The critical coupling of a finite-range well in three dimensions

(a) A particle in three dimensions has H = p² − λv, with ħ = 1, v = (1 − r)(1 + 4r) for r < 1 and v = 0 beyond. Enclose the coupling λ₁ above which it has a negative level.
(b) Enclose the coupling λ₁ above which it has a negative level with angular momentum ℓ = 1. The rest is as in (a).

Bounds are rounded outwards (lower ones down, upper ones up), and β is rounded up. Gaps and percentages come from the rounded numbers as printed.

(a) The lowest state f is radial. Here ∇²f = f″ + 2f′/r, with weight r². At zero energy f ∝ 1/r outside, so f′(1) = −f(1). Let G invert f ↦ −∇²f; here Grⁿ = (n + 3 − rⁿ⁺²)/((n + 2)(n + 3)). Then 1/λ₁ is the top eigenvalue of the positive Birman–Schwinger operator K = Gv. The trace of K is (Gv)(0) = 1/2 + 1 − 1 = 1/2, so λ₁ ≥ 2.

For f > 0 and g = Kf, −∇²g = vf, so Barta's inequality and the Rayleigh quotient of g give inf f/g ≤ λ₁ ≤ ∫vfg/∫vg². Integrals use ∫rⁿ = 1/(n + 3) with the weight.

With f = 1, vf = 1 + 3r − 4r² and g = (1/60)h, where h = 30 − 10r² − 15r³ + 12r⁴.
  (30 − 10r² − 15r³ + 12r⁴)(f/g − 2) = 20r² + 30r³ − 24r⁴ = r³(30 − 24r) + 20r² ≥ 0
  ∫vfh = 10 + 45/2 − 26 − 15/2 + 1 + 12 − 16/3 = 20/3
  ∫vh² = 300 + 675 − 840 − 450 + 520/7 + 795 − 2395/9 − 321/2 − 876/11 + 156 − 576/13 = 2878025/18018
So λ₁ ≥ 2 and λ₁ ≤ 60·(20/3)/(2878025/18018) < 2.5043.

By the trace, K's other eigenvalues are at most 1/2 − 115121/288288 ≤ 0.11 = β. This f has ∫vf² = 1/3 + 3/4 − 4/5 = 17/60, and Temple's inequality for K gives λ₁ ≥ (∫vfg − β∫vf²)/(∫vg² − β∫vfg) = (1/9 − 0.11·(17/60))/(115121/2594592 − 0.11·(1/9)) > 2.4868.

So 2.4868 ≤ λ₁ ≤ 2.5043, a gap of 0.70% of λ₁ itself. Numerically (uncertified) λ₁ ≈ 2.49920. On the same scale the lower bounds 2.0000, 2.0000 and 2.4868 miss it by 20%, 20% and 0.50%, and the upper by 0.20%.

(b) Writing ψ = rYf(r), with Y a spherical harmonic, makes f a radial function in 5 dimensions, with ∇²f = f″ + 4f′/r and weight r⁴. At zero energy f ∝ 1/r³ outside, so f′(1) = −3f(1). Let G invert f ↦ −∇²f; here Grⁿ = ((n + 5)/3 − rⁿ⁺²)/((n + 2)(n + 5)). The trace of K is (Gv)(0) = 1/6 + 1/3 − 1/3 = 1/6, so λ₁ ≥ 6.

Integrals use ∫rⁿ = 1/(n + 5) with the weight.

With f = 1, vf = 1 + 3r − 4r² and g = (1/210)h, where h = 35 − 21r² − 35r³ + 30r⁴.
  (35 − 21r² − 35r³ + 30r⁴)(f/g − 6) = 126r² + 210r³ − 180r⁴ = r³(210 − 180r) + 126r² ≥ 0
  ∫vfh = 7 + 35/2 − 23 − 49/4 + 1 + 23 − 120/11 = 103/44
  ∫vh² = 245 + 1225/2 − 910 − 1715/2 + 119 + 18893/10 − 5789/11 − 2695/4 − 5260/13 + 5550/7 − 240 = 931311/20020
So λ₁ ≥ 6 and λ₁ ≤ 210·(103/44)/(931311/20020) < 10.57.

By the trace, K's other eigenvalues are at most 1/6 − 310437/3280550 ≤ 0.073 = β. This f has ∫vf² = 1/5 + 1/2 − 4/7 = 9/70, and Temple's inequality for K gives λ₁ ≥ (∫vfg − β∫vf²)/(∫vg² − β∫vfg) = (103/9240 − 0.073·(9/70))/(103479/98098000 − 0.073·(103/9240)) > 7.30.

So 7.30 ≤ λ₁ ≤ 10.57, a gap of 32% of λ₁ itself. Numerically (uncertified) λ₁ ≈ 10.308. On the same scale the lower bounds 6.00, 6.00 and 7.30 miss it by 42%, 42% and 29%, and the upper by 2.5%.